What an optimal P, Q and G certificate looks like: dihydroxycarbene with its C–O3–H5 angle at 165°, in 6-31G*

Dihydroxycarbene (CH₂O₂, SMILES O[C]O, with its heavy atoms numbered from the left), with its C–O3–H5 angle set to 165°. Its nuclei are fixed at these points, in Å:
O1 −0.69 −0.903 0
C −0.446 0.362 0
O3 0.79 0.727 0
H4 0.097 −1.508 0
H5 1.782 0.752 0
We keep 18 electrons in 43 localized RHF/6-31G* orbitals, and freeze 6 core electrons. Filled in Hartree–Fock: 1 = sp(O1), 2 = pz(O1), 3 = σ(O1–C), 4 = σ(O1–H4), 5 = sp(C), 6 = σ(C–O3), 7 = p(O3), 8 = pz(O3), 9 = σ(O3–H5). Empty: 10 = σ*(O1–C), 11 = σ*(O1–H4), 12 = pz(C), 13 = σ*(C–O3), 14 = σ*(O3–H5). Outer (empty, and beyond the valence shells): 15–23 = s, px, py, pz, dxy, dyz, dz², dxz, dx²−y² on O1; 24–32 = s, px, py, pz, dxy, dyz, dz², dxz, dx²−y² on C; 33–41 = s, px, py, pz, dxy, dyz, dz², dxz, dx²−y² on O3; 42 = s on H4; 43 = s on H5.

H is the Hamiltonian in these orbitals, defined by its integrals rounded to doubles, and E₀ is its lowest singlet energy, in this finite basis and not the continuum. Energies are in millihartree, measured from the Hartree–Fock energy, rounded to −188.63097 hartree. Hartree–Fock means the solution that our iterations reach, which need not be the lowest. Bounds are proved, rounding errors included, and other numbers are only computed. The bounds are rounded outwards, and the windows between them come from the printed numbers. A solve can stop short of its optimum, usually by under 0.1 millihartree, so two solves of the same program can differ slightly.

A lower bound L comes from a semidefinite program that writes H − L as a sum of squares, plus terms that vanish at this electron number and spin. The P, Q and G conditions supply the squares O†O in which O is a sum of terms a_p a_q (P), of terms a†_p a†_q (Q), or of terms a†_p a_q and a constant (G).

An upper bound comes from a trial state, for which we try two or more choices of orbitals and starting point, suggested by a rough solve of a larger program that also has squares of cubic operators, and keep the most promising. Apart from the bound, we compute the state's second-order perturbation correction, from a random sample of its terms if there are too many to sum.

A selected-CI trial state of about 1 million determinants in localized orbitals gives E₀ ≤ −478.6, and second-order perturbation theory would lower its energy by 16.8. P, Q and G give E₀ ≥ −652.2, so the window between the bounds is 173.6 wide.

Each condition splits into blocks by the spin of O. Singlet P has the terms b(p,q) = (a_p↑ a_q↓ + a_q↑ a_p↓)/√2 and b(p,p) = a_p↑ a_p↓, and singlet Q has their adjoints. Singlet G has e(p,q) = (a†_p↑ a_q↑ + a†_p↓ a_q↓)/√2. For a triplet block we show one spin component, which carries the weight of all three. Every term of G has its Hartree–Fock mean subtracted. A block's weight is the sum of its squared coefficients, its rank counts its orthogonal squares that weigh over 1 millihartree, and its slack is the mean of its squares in the trial state. The slacks add up to the window, apart from rounding. A spin multiplet of squares counts once in the rank, and in full in the weight.
block | rank | weight | slack
singlet P | 590 | 55000 | 26.67
triplet P | 467 | 110000 | 20.20
singlet Q | 27 | 2900 | 9.07
triplet Q | 5 | 220 | 1.03
singlet G | 308 | 82000 | 86.93
triplet G | 185 | 39000 | 29.66

Let Z be a block's Gram matrix, so that its squares sum to Σ Z_AB A†B over its terms A and B. A term's weight is Z_AA. Completing the square on A splits off Z_AA O†O, with O = Σ_B (Z_AB/Z_AA) B. The bound is tight only if O nearly annihilates the ground state. If Hartree–Fock dominates that state, O is built mostly of terms that annihilate Hartree–Fock, and uses the other terms X to cancel what correlation leaves. If X is nearly orthogonal to the rest of those, its best coefficient is about −Σ_B c_B ⟨X†B⟩/⟨X†X⟩, where the c_B are the coefficients of the terms that annihilate Hartree–Fock. Below, means are in the trial state, in thousandths.

Singlet P. Here are some of its heaviest terms.
term | orbitals | weight
b(41,41) | outer dx²−y²(O3) | 410
b(19,19) | outer dxy(O1) | 390
b(23,23) | outer dx²−y²(O1) | 380
b(40,40) | outer dxz(O3) | 370
b(20,20) | outer dyz(O1) | 350
b(28,28) | outer dxy(C) | 340
b(31,31) | outer dxz(C) | 330
b(21,21) | outer dz²(O1) | 330

Complete the square on b(41,41). The largest term of O that doesn't annihilate Hartree–Fock is X = b(9,9), for σ(O3–H5), with ⟨X†X⟩ = 981. The largest that do are these.
term B | orbitals | coefficient | ⟨B†B⟩ | ⟨X†B⟩
b(41,41) | outer dx²−y²(O3) | 1.00 | 0.54 | −10
b(37,37) | outer dxy(O3) | 0.76 | 0.60 | −11
b(40,40) | outer dxz(O3) | 0.30 | 0.58 | −11
b(38,38) | outer dyz(O3) | 0.30 | 0.73 | −5
b(39,39) | outer dz²(O3) | 0.16 | 0.65 | −7
These suggest −(−1.00·10 − 0.76·11 − 0.30·11 − 0.30·5 − 0.16·7)/981 = 0.025 for the coefficient of X, and the certificate has 0.079.
With only the terms that annihilate Hartree–Fock, ⟨O†O⟩ would be 5.3. With all its terms it is 3.7.

Complete the square on b(23,23). The largest term of O that doesn't annihilate Hartree–Fock is X = b(1,1), for sp(O1), with ⟨X†X⟩ = 980. The largest that do are these.
term B | orbitals | coefficient | ⟨B†B⟩ | ⟨X†B⟩
b(23,23) | outer dx²−y²(O1) | 1.00 | 0.50 | −15
b(19,19) | outer dxy(O1) | 0.81 | 0.44 | −14
b(20,20) | outer dyz(O1) | 0.33 | 0.55 | −7
b(22,22) | outer dxz(O1) | 0.32 | 0.68 | −14
b(21,21) | outer dz²(O1) | 0.15 | 0.62 | −9
b(19,11) | outer dxy(O1) and σ*(O1–H4) | 0.12 | 0.27 | −9
b(23,10) | outer dx²−y²(O1) and σ*(O1–C) | 0.11 | 0.23 | −7
b(16,16) | outer px(O1) | 0.11 | 0.90 | −25
These suggest −(−1.00·15 − 0.81·14 − 0.33·7 − 0.32·14 − 0.15·9 − 0.12·9 − 0.11·7 − 0.11·25)/980 = 0.040 for the coefficient of X, and the certificate has 0.081.
With only the terms that annihilate Hartree–Fock, ⟨O†O⟩ would be 5.5. With all its terms it is 4.0.

Triplet P. Here are some of its heaviest terms.
term | orbitals | weight
a32↑ a5↑ | outer dx²−y²(C) and sp(C) | 1200
a28↑ a5↑ | outer dxy(C) and sp(C) | 1100
a21↑ a2↑ | outer dz²(O1) and pz(O1) | 1100
a39↑ a8↑ | outer dz²(O3) and pz(O3) | 1100
a41↑ a7↑ | outer dx²−y²(O3) and p(O3) | 1100
a29↑ a5↑ | outer dyz(C) and sp(C) | 1100
a31↑ a5↑ | outer dxz(C) and sp(C) | 1100
a37↑ a7↑ | outer dxy(O3) and p(O3) | 1100

Complete the square on a32↑ a5↑. The largest term of O that doesn't annihilate Hartree–Fock is X = a5↑ a3↑, for sp(C) and σ(O1–C), with ⟨X†X⟩ = 959. The largest that do are these.
term B | orbitals | coefficient | ⟨B†B⟩ | ⟨X†B⟩
a32↑ a5↑ | outer dx²−y²(C) and sp(C) | 1.00 | 0.65 | −3
a13↑ a5↑ | σ*(C–O3) and sp(C) | −0.18 | 9.9 | 0
a28↑ a3↑ | outer dxy(C) and σ(O1–C) | −0.17 | 0.97 | 3
a10↑ a5↑ | σ*(O1–C) and sp(C) | −0.16 | 11.3 | 0
a28↑ a6↑ | outer dxy(C) and σ(C–O3) | 0.16 | 0.99 | 0
a30↑ a3↑ | outer dz²(C) and σ(O1–C) | −0.15 | 0.81 | 3
a30↑ a6↑ | outer dz²(C) and σ(C–O3) | 0.14 | 0.82 | 0
These suggest −(−1.00·3 − 0.17·3 − 0.15·3)/959 = 0.004 for the coefficient of X, and the certificate has 0.007.
With only the terms that annihilate Hartree–Fock, ⟨O†O⟩ would be 0.30. With all its terms it is 0.32.

Complete the square on a37↑ a7↑. Its largest terms are these.
term B | orbitals | coefficient | ⟨B†B⟩
a37↑ a7↑ | outer dxy(O3) and p(O3) | 1.00 | 0.87
a41↑ a6↑ | outer dx²−y²(O3) and σ(C–O3) | 0.41 | 1.4
a41↑ a9↑ | outer dx²−y²(O3) and σ(O3–H5) | −0.31 | 1.5
a39↑ a9↑ | outer dz²(O3) and σ(O3–H5) | −0.16 | 1.9
a39↑ a6↑ | outer dz²(O3) and σ(C–O3) | 0.15 | 1.9
a43↑ a9↑ | outer s(H5) and σ(O3–H5) | 0.14 | 0.24
a34↑ a6↑ | outer px(O3) and σ(C–O3) | 0.14 | 0.57
With only the terms that annihilate Hartree–Fock, ⟨O†O⟩ would be 0.38. With all its terms it is 0.38.

Singlet Q. Here are some of its heaviest terms.
term | orbitals | weight
b(6,6)† | σ(C–O3) | 250
b(3,3)† | σ(O1–C) | 240
b(4,4)† | σ(O1–H4) | 230
b(1,1)† | sp(O1) | 230
b(9,9)† | σ(O3–H5) | 220
b(7,7)† | p(O3) | 160
b(8,8)† | pz(O3) | 140
b(2,2)† | pz(O1) | 140

Complete the square on b(6,6)†. The largest term of O that doesn't annihilate Hartree–Fock is X = b(13,13)†, for σ*(C–O3), with ⟨X†X⟩ = 978. The largest that do are these.
term B | orbitals | coefficient | ⟨B†B⟩ | ⟨X†B⟩
b(6,6)† | σ(C–O3) | 1.00 | 4.5 | −48
b(8,8)† | pz(O3) | 0.27 | 7.6 | −13
b(7,7)† | p(O3) | 0.27 | 5.1 | −12
b(9,9)† | σ(O3–H5) | 0.14 | 6.0 | −4
b(9,6)† | σ(O3–H5) and σ(C–O3) | 0.09 | 1.8 | 4
b(9,7)† | σ(O3–H5) and p(O3) | −0.05 | 2.6 | 2
These suggest −(−1.00·48 − 0.27·13 − 0.27·12 − 0.14·4 + 0.09·4 − 0.05·2)/978 = 0.056 for the coefficient of X, and the certificate has 0.085.
With only the terms that annihilate Hartree–Fock, ⟨O†O⟩ would be 9.1. With all its terms it is 4.0.

Triplet Q. Here are some of its heaviest terms.
term | orbitals | weight
a†10↑ a†3↑ | σ*(O1–C) and σ(O1–C) | 36
a†12↑ a†2↑ | pz(C) and pz(O1) | 32
a†12↑ a†8↑ | pz(C) and pz(O3) | 30
a†11↑ a†4↑ | σ*(O1–H4) and σ(O1–H4) | 28
a†13↑ a†6↑ | σ*(C–O3) and σ(C–O3) | 18
a†14↑ a†9↑ | σ*(O3–H5) and σ(O3–H5) | 15
a†8↑ a†7↑ | pz(O3) and p(O3) | 14

Complete the square on a†10↑ a†3↑. The largest term of O that doesn't annihilate Hartree–Fock is X = a†18↑ a†12↑, for outer pz(O1) and pz(C), with ⟨X†X⟩ = 962. The largest that do are these.
term B | orbitals | coefficient | ⟨B†B⟩ | ⟨X†B⟩
a†10↑ a†3↑ | σ*(O1–C) and σ(O1–C) | 1.00 | 5.7 | 0
a†12↑ a†2↑ | pz(C) and pz(O1) | −0.95 | 11.0 | −4
a†11↑ a†4↑ | σ*(O1–H4) and σ(O1–H4) | 0.82 | 5.1 | 0
a†12↑ a†8↑ | pz(C) and pz(O3) | −0.48 | 11.4 | 0
a†13↑ a†6↑ | σ*(C–O3) and σ(C–O3) | −0.44 | 6.6 | 0
a†18↑ a†2↑ | outer pz(O1) and pz(O1) | −0.23 | 15.5 | −30
These suggest −(0.95·4 + 0.23·30)/962 = −0.011 for the coefficient of X, and the certificate has −0.020.
With only the terms that annihilate Hartree–Fock, ⟨O†O⟩ would be 18.0. With all its terms it is 18.1.

Singlet G. Here are some of its heaviest terms.
term | orbitals | weight
e(2,21) | outer dz²(O1) → pz(O1) | 720
e(8,39) | outer dz²(O3) → pz(O3) | 700
e(3,10) | σ*(O1–C) → σ(O1–C) | 670
e(7,35) | outer py(O3) → p(O3) | 670
e(7,37) | outer dxy(O3) → p(O3) | 660
e(6,13) | σ*(C–O3) → σ(C–O3) | 650
e(2,20) | outer dyz(O1) → pz(O1) | 640
e(2,18) | outer pz(O1) → pz(O1) | 630

Complete the square on e(2,21). The largest term of O that doesn't annihilate Hartree–Fock is X = e(21,2), for pz(O1) → outer dz²(O1), with ⟨X†X⟩ = 980. The largest that do are these.
term B | orbitals | coefficient | ⟨B†B⟩ | ⟨X†B⟩
e(2,21) | outer dz²(O1) → pz(O1) | 1.00 | 2.4 | −21
e(1,22) | outer dxz(O1) → sp(O1) | −0.67 | 1.2 | 21
e(3,20) | outer dyz(O1) → σ(O1–C) | 0.56 | 1.0 | −17
e(4,22) | outer dxz(O1) → σ(O1–H4) | 0.47 | 0.81 | −16
e(4,20) | outer dyz(O1) → σ(O1–H4) | −0.41 | 0.54 | 12
e(1,20) | outer dyz(O1) → sp(O1) | −0.30 | 0.31 | 8
These suggest −(−1.00·21 − 0.67·21 − 0.56·17 − 0.47·16 − 0.41·12 − 0.30·8)/980 = 0.061 for the coefficient of X, and the certificate has 0.086.
With only the terms that annihilate Hartree–Fock, ⟨O†O⟩ would be 15.5. With all its terms it is 3.0.

Complete the square on e(2,20). The largest term of O that doesn't annihilate Hartree–Fock is X = e(20,2), for pz(O1) → outer dyz(O1), with ⟨X†X⟩ = 979. The largest that do are these.
term B | orbitals | coefficient | ⟨B†B⟩ | ⟨X†B⟩
e(2,20) | outer dyz(O1) → pz(O1) | 1.00 | 2.0 | −16
e(1,19) | outer dxy(O1) → sp(O1) | −0.51 | 1.2 | 13
e(3,23) | outer dx²−y²(O1) → σ(O1–C) | −0.47 | 1.1 | 12
e(3,21) | outer dz²(O1) → σ(O1–C) | −0.42 | 0.36 | 11
e(4,21) | outer dz²(O1) → σ(O1–H4) | 0.37 | 0.43 | −8
e(4,19) | outer dxy(O1) → σ(O1–H4) | 0.35 | 1.1 | −10
e(4,23) | outer dx²−y²(O1) → σ(O1–H4) | 0.34 | 1.1 | −9
These suggest −(−1.00·16 − 0.51·13 − 0.47·12 − 0.42·11 − 0.37·8 − 0.35·10 − 0.34·9)/979 = 0.043 for the coefficient of X, and the certificate has 0.072.
With only the terms that annihilate Hartree–Fock, ⟨O†O⟩ would be 15.4. With all its terms it is 3.3.

Triplet G. Here are some of its heaviest terms.
term | orbitals | weight
a†4↓ a42↑ | outer s(H4) → σ(O1–H4) | 700
a†9↓ a43↑ | outer s(H5) → σ(O3–H5) | 650
a†8↓ a39↑ | outer dz²(O3) → pz(O3) | 490
a†2↓ a21↑ | outer dz²(O1) → pz(O1) | 480
a†7↓ a41↑ | outer dx²−y²(O3) → p(O3) | 440
a†7↓ a38↑ | outer dyz(O3) → p(O3) | 430
a†5↓ a28↑ | outer dxy(C) → sp(C) | 410
a†8↓ a38↑ | outer dyz(O3) → pz(O3) | 390

Complete the square on a†4↓ a42↑. The largest term of O that doesn't annihilate Hartree–Fock is X = a†11↓ a4↑, for σ(O1–H4) → σ*(O1–H4), with ⟨X†X⟩ = 978. The largest that do are these.
term B | orbitals | coefficient | ⟨B†B⟩ | ⟨X†B⟩
a†4↓ a42↑ | outer s(H4) → σ(O1–H4) | 1.00 | 0.50 | 11
a†4↓ a11↑ | σ*(O1–H4) → σ(O1–H4) | 0.33 | 7.4 | 77
a†4↓ a19↑ | outer dxy(O1) → σ(O1–H4) | −0.24 | 0.29 | −3
a†4↓ a16↑ | outer px(O1) → σ(O1–H4) | 0.23 | 0.66 | −11
a†4↓ a21↑ | outer dz²(O1) → σ(O1–H4) | −0.17 | 0.27 | −1
a†11↓ a42↑ | outer s(H4) → σ*(O1–H4) | 0.17 | 0.76 | 2
a†4↓ a17↑ | outer py(O1) → σ(O1–H4) | −0.13 | 0.39 | 5
a†4↓ a23↑ | outer dx²−y²(O1) → σ(O1–H4) | 0.12 | 0.32 | 2
These suggest −(1.00·11 + 0.33·77 + 0.24·3 − 0.23·11 + 0.17·1 + 0.17·2 − 0.13·5 + 0.12·2)/978 = −0.035 for the coefficient of X, and the certificate has −0.042.
With only the terms that annihilate Hartree–Fock, ⟨O†O⟩ would be 1.8. With all its terms it is 0.30.

Complete the square on a†8↓ a38↑. The largest term of O that doesn't annihilate Hartree–Fock is X = a†41↓ a7↑, for p(O3) → outer dx²−y²(O3), with ⟨X†X⟩ = 984. The largest that do are these.
term B | orbitals | coefficient | ⟨B†B⟩ | ⟨X†B⟩
a†8↓ a38↑ | outer dyz(O3) → pz(O3) | 1.00 | 0.63 | −2
a†7↓ a41↑ | outer dx²−y²(O3) → p(O3) | −0.85 | 0.64 | 18
a†7↓ a39↑ | outer dz²(O3) → p(O3) | −0.68 | 0.44 | 8
a†6↓ a37↑ | outer dxy(O3) → σ(C–O3) | −0.50 | 0.31 | −5
a†9↓ a37↑ | outer dxy(O3) → σ(O3–H5) | 0.46 | 0.28 | 5
These suggest −(−1.00·2 − 0.85·18 − 0.68·8 + 0.50·5 + 0.46·5)/984 = 0.018 for the coefficient of X, and the certificate has 0.032.
With only the terms that annihilate Hartree–Fock, ⟨O†O⟩ would be 2.1. With all its terms it is 1.4.